Six s and d bosons between the U(5), O(6) and SU(3) limits: the lowest L = 0 level

In the interacting boson model of a nucleus, six bosons occupy one s and five d states. With n_d the number of d bosons, d̃_m = (−1)^m d_(−m) and T_k = [d† × d̃] coupled to rank k,
H = 4 n_d − Q·Q − 2 T₃·T₃, Q = d†s + s†d̃ − 0.6 (√7/2) T₂,
in units of the quadrupole strength. Bound E, the lowest energy with angular momentum L = 0.

After allowing for any numerical error, bounds are rounded outwards (lower ones down, upper ones up), and gaps come from the printed numbers. In the pair matrices, diagonal elements are rounded down, and the others away from zero.

Q = 0.4 Q′ + 0.6 Q″ mixes generators of O(6) and SU(3), so Q·Q = 0.4 Q′·Q′ + 0.6 Q″·Q″ − 0.42 T₂·T₂. In the labels σ of O(6) and τ of O(5), Q′·Q′ = σ(σ + 4) − τ(τ + 3), while Q″·Q″ = C/2 − 3L(L + 1)/8 with the SU(3) Casimir C = λ² + μ² + λμ + 3λ + 3μ, and T₂·T₂ = [4n_d(n_d + 5) − 4τ(τ + 3) + L(L + 1)]/14. Also T₃·T₃ = τ(τ + 3)/2 − L(L + 1)/10. So at L = 0, H = f − 0.4 σ(σ + 4) − 0.3 C, with f = 4.6 n_d + 0.12 n_d² − 0.72 τ(τ + 3), and E is at least the sum of the parts' minima. This L allows τ = 0, 3, 6 with n_d = τ, τ + 2, …, and f is least at n_d = 6, τ = 6. With σ ≤ 6 and C ≤ 12·15 (at λ = 12, μ = 0), E ≥ −6.96 − 24 − 54 ≥ −84.96. The first two parts both conserve τ, and together are tridiagonal in n_d, since σ(σ + 4) = 6·10 − P†P with P = d̃·d̃ − s². At τ = 6 the only element is (−30.96). Next, τ = 3 has no level below −20.82 and τ = 0 none below −17.10. So E ≥ −30.96 − 54 ≥ −84.96.

H is also a sum over 15 pairs, once one-body terms are shared among 5 partners. On the pair states (s², d²) of spin 0, (sd, d²) of spin 2 and d² of spin 4, the pair Hamiltonian, rounded so that its lowest eigenvalues can only fall, is [−2, −4.4722; −4.4722, 4.168], [−3.086, 2.245; 2.245, −3.102] and −0.932, with lowest eigenvalues ≥ −4.3485, −5.3391 and −0.932. So E ≥ 15·(−5.3391) ≥ −80.09. Fixing ⟨L·L⟩ = 0 gives −75.81. That optimum is no state, since its unrounded moments give Var(n_d) ≈ −2.1.

Squares of one-body operators can't be negative, so they can be subtracted from H first, as can any multiple of L·L, which vanishes in this sector. The best choice, rounded, is O₁†·O₁ + 0.2572 L·L, with O₁ = −0.156 d†s − 0.476 s†d̃ − 0.755 (√7/2) T₂. The pair matrices become [−2.0487, −4.8043; −4.8043, 4.1523], [−3.9148, 1.3524; 1.3524, −2.2383] and −4.6666, with lowest eigenvalues ≥ −4.6662, −4.6677 and −4.6666. So E ≥ 15·(−4.6677) ≥ −70.02. Unrounded, the bound is −70.01. Reoptimized, it falls to −73.89 without the squares of rank 2, while any other one kind can be left out to these digits.

The lowest L = 0 states of the three symmetry limits, and diagonalization (48 states), give upper bounds. The relaxations' moments are uncertified.
source | bound on E | ⟨n_d⟩ | ⟨n_d²⟩ | ⟨Q·Q⟩ | ⟨T₃·T₃⟩
U(5) vibrator | ≤ −29.99 | 0 | 0 | 30.00 | 0
O(6) γ-soft rotor | ≤ −54.51 | 2.14 | 6.43 | 63.09 | 0.00
SU(3) rotor | ≤ −62.22 | 3.64 | 14.81 | 70.30 | 3.23
diagonalization | ≤ −66.25 | 2.95 | 10.43 | 69.91 | 4.07
with squares (40 ms) | ≥ −70.01 | 3.27 | 11.33 | 69.88 | 6.61
pairs and L·L (20 ms) | ≥ −75.81 | 3.97 | 13.69 | 66.08 | 12.80
So −70.01 ≤ E ≤ −66.25, with the lower bound from the unrounded squares, which aren't printed. Relative to the quadrupole energy 69.91, the gaps are 27% for the separate Casimirs, 27% for the tridiagonal bound, 14% for pairs with ⟨L·L⟩ fixed and 5.4% with squares.

Two lower bounds and the upper bound, for even L up to 8:
L | tridiagonal | with squares | E ≤
0 | −84.96 | −70.01 | −66.25
2 | −78.07 | −68.45 | −64.73
4 | −75.86 | −64.69 | −61.12
6 | −65.85 | −58.25 | −55.08
8 | −52.20 | −47.21 | −45.72
E(2) − E(0) lies between −2.20 and 5.28, so these bounds don't order the two.